Bound states of a network with three attractive vertices and four leads

The wires are AB, AC, AL, BK, CD, CF, DE, DG, FH, GJ, HI, HN, JK, JL, JM, MN of length 1. Half-infinite leads start at D, G (two of them) and N. A continuous ψ has the energy ∫ψ′² + Σαψ(vertex)², with α = −3 at B and J; α = −2 at D; α = 0 at A, C, E, H, I and N; α = 2 at F, G, K, L and M. Count the levels λ = −κ² below the continuum, and bound them.

Bounds on λ and κ are rounded outwards (lower ones down, upper ones up), and for the supersolution κ coth κℓ is rounded down and κ/sinh κℓ up. Percentages and factors come from the printed bounds, and are rounded up.

For given vertex values, named after the vertices, the least energy is approached with ψ linear on the wires and nearly constant on the leads:

3A² − B² + 3C² + D² + E² + 4F² + 4G² + 3H² + I² + J² + 4K² + 4L² + 4M² + 2N² − 2AB − 2AC − 2AL − 2BK − 2CD − 2CF − 2DE − 2DG − 2FH − 2GJ − 2HI − 2HN − 2JK − 2JL − 2JM − 2MN
= (E − D)² + (I − H)² − (B + A + K)² + 4(F − C/4 − H/4)² + 4(G − D/4 − J/4)² − (1/4)(D + 4C + J)² + (7/4)(H − C/7 − 4N/7)² + 5(K + A/5 − J/5)² + 4(L − A/4 − J/4)² + (71/20)(A − 20C/71 − J/71)² + (3197/497)(C + 490J/3197 − 71N/3197)² + (1273/3197)(J − 3197M/1273 + 70N/1273)² + (1895/1273)(M − 1203N/1895)² + (1562/1895)N².

With two negative squares, there are exactly two negative levels.

Cutting every wire at its midpoint lowers all levels, and forcing ψ = 0 at a vertex's neighbours raises the lowest. Either way, each attractive vertex is left at the centre of a star, whose κ solves one equation.

vertex | cut star | pinned star
B | κ[2 tanh(κ/2)] = 3, κ ≤ 1.981 | κ[2 coth(κ)] = 3, κ ≥ 1.28
D | κ[1 + 3 tanh(κ/2)] = 2, κ ≤ 0.889 | unbound: Σ1/ℓ = 3 ≥ 2
J | κ[4 tanh(κ/2)] = 3, κ ≤ 1.307 | unbound: Σ1/ℓ = 4 ≥ 3

So −3.93 ≤ λ₁ ≤ −1.63.

For given vertex values, the least energy plus κ²∫ψ² is a quadratic form. Its matrix Q has the diagonal α + κ×(leads) + Σκ coth κℓ and the off-diagonals −κ/sinh κℓ. At κ = 1.45, (κ coth κℓ, κ/sinh κℓ) is (1.618, 0.720) for ℓ = 1. Rounded down and applied to (9, 52, 2, 1, 1, 1, 1, 1, 1, 3, 8, 2, 1, 1), Q gives

A: 4.854×9 − 0.720×(52 + 2 + 2) = 3.366
B: 0.236×52 − 0.720×(9 + 8) = 0.032
C: 4.854×2 − 0.720×(9 + 1 + 1) = 1.788
D: 4.304×1 − 0.720×(2 + 1 + 1) = 1.424
E: 1.618×1 − 0.720×1 = 0.898
F: 5.236×1 − 0.720×(2 + 1) = 3.076
G: 8.136×1 − 0.720×(1 + 3) = 5.256
H: 4.854×1 − 0.720×(1 + 1 + 1) = 2.694
I: 1.618×1 − 0.720×1 = 0.898
J: 3.472×3 − 0.720×(1 + 8 + 2 + 1) = 1.776
K: 5.236×8 − 0.720×(52 + 3) = 2.288
L: 5.236×2 − 0.720×(9 + 3) = 1.832
M: 5.236×1 − 0.720×(3 + 1) = 2.356
N: 4.686×1 − 0.720×(1 + 1) = 3.246

Such a positive vector with no negative row (a supersolution) makes Q positive semidefinite, so λ₁ ≥ −2.1025. In general Q has one negative pivot for each level below −κ². Take the pivots from A to N.

At κ = 1.438 they are 4.83, 0.111, 4.62, 4.15, 1.48, 5.10, 7.96, 4.73, 1.50, 3.37, 0.239, 1.48, 4.60, 4.42, and at 1.437 the negative one is L's −0.39, so −2.0679 ≤ λ₁ ≤ −2.0649.
At κ = 0.404 they are 3.16, −1.19, 2.94, 1.24, 0.292, 3.48, 1.92, 2.86, 0.722, 0.714, 3.85, 1.86, 0.734, 0.018, and at 0.403 the negative ones are B's −1.2 and N's −0.43, so −0.16322 ≤ λ₂ ≤ −0.16240.

Against those upper bounds, κ² of the deepest cut stars overstates the binding energies by at most 91% and a factor of 11, and the supersolution, with κ set just above the numerical ground state's, overstates the first by at most 1.9%.